Electrons at fillings 2/11, 3/10 and 4/9 of a Landau level that is 90% n = 1 and 10% n = 0, with Yukawa repulsion

Spin-polarized electrons on the infinite plane are confined to a Landau level that is 90% n = 1 and 10% n = 0, with ν particles per flux quantum. Lengths are in magnetic lengths ℓ, and energies in e²/ℓ. The pair potential is v(r) = exp(−2r)/r, with transform v̂(k) = 2π/√(k² + 4). The level's form factor is F = 1 − (9/20)x, with x = k². We bound ε, the least interaction energy per particle less the uniform mean field, in this projected model.

Bounds are rounded outwards: lower ones and their terms down, and upper ones (the trial states' energies) up. Gaps and percentages come from the printed numbers.

The guiding centres Rⱼ have a structure factor s = ⟨|Σⱼ exp(ik·Rⱼ)|²⟩/N ≥ 0, averaged over angles and without the mean density's peak. Write x = k² and [f] = ∫s f exp(−x/2) dx. A particle has on average aₘ = 2ν − 2(−1)ᵐ + [Lₘ] ≥ 0 partners of relative angular momentum m, with Laguerre's Lₘ(x). The statistics make aₘ = 0 for even m. With U = (1 − (9/20)x)² v̂/(4π), ε = ε₀ + [U]/2, where ε₀ = −½∫U exp(−x/2) dx = −0.1463331, rounded down. Since s ≥ 0, any W ≤ U has [W] ≤ [U]. A certificate is a W whose moment the constraints bound from below. Interval arithmetic proves each inequality for all x > 0.

Those are the pair constraints. For three-fermion operators O, ⟨O†O + OO†⟩ ≥ 0 gives matrix conditions on the same unknowns. T2 is for a pair with odd m and a hole with angular momentum j about it, up to some m + j. Its diagonal is aₘ/4 + [ψ] ≥ 1, where ψ = 2(i!/(i + l)!) xˡ Lᵢ⁽ˡ⁾(x)² exp(−x/2), i = min(m, j) and l = |m − j|. T1 is for three particles, up to some total angular momentum, and starts with 3a₁ + a₃ ≥ 16 − 16/(3ν).

ν = 2/11. Use T2 for m = 3 and j = 5, with ψ = (1/10)x²(10 − 10x + (5/2)x² − (1/6)x³)² exp(−x/2).
W = 0.1041L₀ + 0.0309L₁ + 0.0694L₂ + 0.0082L₃ + 0.002ψ = 0.2126 − 0.1943x + 0.094x²/2 − 0.0082x³/6 + 0.002ψ ≤ U

x | 0.5 | 1 | 1.7 | 4 | 7.4 | 10 | 13.8
U | 0.1416 | 0.0676 | 0.0116 | 0.1131 | 0.8040 | 1.637 | 3.217
W | 0.1283 | 0.0646 | 0.0115 | 0.1001 | 0.8025 | 1.609 | 3.201

So [W] = 0.2708 − 0.4252ν + 0.0309a₁ + 0.0077a₃ + 0.002(a₃/4 + [ψ] − 1), and ε ≥ −0.146334 + 0.096745 = −0.049589.

ν = 3/10. Use T2 for m = 1 and j = 2, with ψ = x(2 − x)² exp(−x/2). The optimum with pair constraints alone violates it, with a₁/4 + [ψ] = 0.909.
W = 0.0876L₀ + 0.022425L₁ + 0.0617L₂ + 0.0045L₃ + 0.0093ψ = 0.176225 − 0.159325x + 0.0752x²/2 − 0.0045x³/6 + 0.0093ψ ≤ U

x | 0.5 | 1 | 2.1 | 5.2 | 7 | 10.6 | 15
U | 0.1416 | 0.0676 | 0.0006 | 0.2960 | 0.6969 | 1.860 | 3.793
W | 0.1140 | 0.0594 | 0.0006 | 0.2958 | 0.6952 | 1.855 | 3.728

So [W] = 0.25405 − 0.35245ν + 0.0201a₁ + 0.0045a₃ + 0.0093(a₁/4 + [ψ] − 1), and ε ≥ −0.14634 + 0.07415 = −0.07219.

ν = 4/9.
W = 0.095L₀ + 0.0237L₁ + 0.0671L₂ + 0.0079L₃ = 0.1937 − 0.1816x + 0.0908x²/2 − 0.0079x³/6 ≤ U

x | 0.5 | 1 | 2.3 | 4 | 7.2 | 10 | 15
U | 0.1416 | 0.0676 | 0.0002 | 0.1131 | 0.7496 | 1.637 | 3.793
W | 0.1141 | 0.0562 | 0.0002 | 0.1094 | 0.7483 | 1.601 | 3.241

So [W] ≥ 0.12042 + 0.0079(3a₁ + a₃ − 4), and ε ≥ −0.14634 + 0.06021 = −0.08613.

Upper bounds come from Hartree–Fock states. Uniform occupation gives νε₀, and each density wave adds its direct energy less its exchange. Laughlin's 1/p state has aₘ = 0 for m < p, so its energy is at most the largest that the constraints then allow. Each crystal starts as named and is iterated towards self-consistency, which changes its pattern where marked. One crystal that converged poorly is left out.

State | ν = 2/11 | ν = 3/10 | ν = 4/9
uniform occupation | −0.02660 | −0.0438 | −0.0650
stripes | −0.04023 (period 4.7) | −0.0594 (period 4.4) | −0.0785 (period 4.3)
triangular Wigner crystal | −0.04430 | −0.0636 | −0.0791
triangular crystal of 2-particle bubbles | −0.04185 (relaxed to a honeycomb) | −0.0540 | −0.0782
Laughlin fluid | −0.04285 (1/5 with quasiholes) | −0.0529 (1/3 with quasiholes) | –
triangular crystal of 3-particle bubbles | – | – | −0.0728
domains of Laughlin's 1/3 and 2/3 | – | – | −0.0686

Optimized lower bounds follow, first from the pair constraints up to a given m, and last with one group of them left out.

Constraints | ν = 2/11 | ν = 3/10 | ν = 4/9 | Time
s ≥ 0 alone | −0.14634 | −0.1464 | −0.1464 | –
m ≤ 1 | −0.14634 | −0.1464 | −0.1464 | 0.03 s
m ≤ 3 | −0.04950 | −0.0734 | −0.0941 | 0.04 s
m ≤ 5 | −0.04572 | −0.0729 | −0.0905 | 0.05 s
m ≤ 7 | −0.04539 | −0.0726 | −0.0905 | 0.04 s
m ≤ 11 | −0.04536 | −0.0725 | −0.0896 | 0.05 s
m ≤ 15 | −0.04536 | −0.0724 | −0.0895 | 0.08 s
m ≤ 19 | −0.04535 | −0.0724 | −0.0894 | 0.09 s
pairs and T1 to 15 | −0.04535 | −0.0724 | −0.0845 | 0.2 s
pairs and T2 to 4 | −0.04535 | −0.0718 | −0.0893 | 0.1 s
pairs and T2 to 10 | −0.04535 | −0.0689 | −0.0850 | 0.3 s
pairs and T1 to 15 and T2 to 16 | −0.04532 | −0.0683 | −0.0842 | 0.8 s
m ≤ 19 without the statistics' zeros | −0.04536 | −0.0726 | −0.0938 | –
m ≤ 19 without aₘ ≥ 0 | −0.06247 | −0.0746 | −0.0894 | –

With gaps relative to the best trial state's gain over uniform occupation:
At ν = 2/11, −0.04532 ≤ ε ≤ −0.04430 (5.8%); T1 and T2 close 2.9% of the gap that pairs leave.
At ν = 3/10, −0.0683 ≤ ε ≤ −0.0636 (24%); T1 and T2 close 47% of the gap that pairs leave.
At ν = 4/9, −0.0842 ≤ ε ≤ −0.0791 (36%); T1 and T2 close 50% of the gap that pairs leave.

The first amplitudes at the relaxations' optima are uncertified, and 0 means under 0.0005.

m | 1 | 3 | 5 | 7
pseudopotential Vₘ | 0.0374 | 0.0129 | 0.00127 | 0.000213
ν = 2/11: aₘ with pair constraints | 0 | 0 | 0 | 0
with T1 and T2 | 0 | 0 | 0 | 0.53
in the best trial state | 0.01 | 0.09 | 0.46 | 1.09
ν = 3/10: aₘ with pair constraints | 0 | 0 | 3.73 | 2.56
with T1 and T2 | 0 | 0.73 | 2.90 | 1.51
in the best trial state | 0.17 | 1.04 | 1.92 | 1.68
ν = 4/9: aₘ with pair constraints | 0.63 | 1.03 | 4.89 | 1.49
with T1 and T2 | 0.52 | 2.44 | 1.99 | 2.08
in the best trial state | 0.83 | 2.31 | 2.05 | 1.29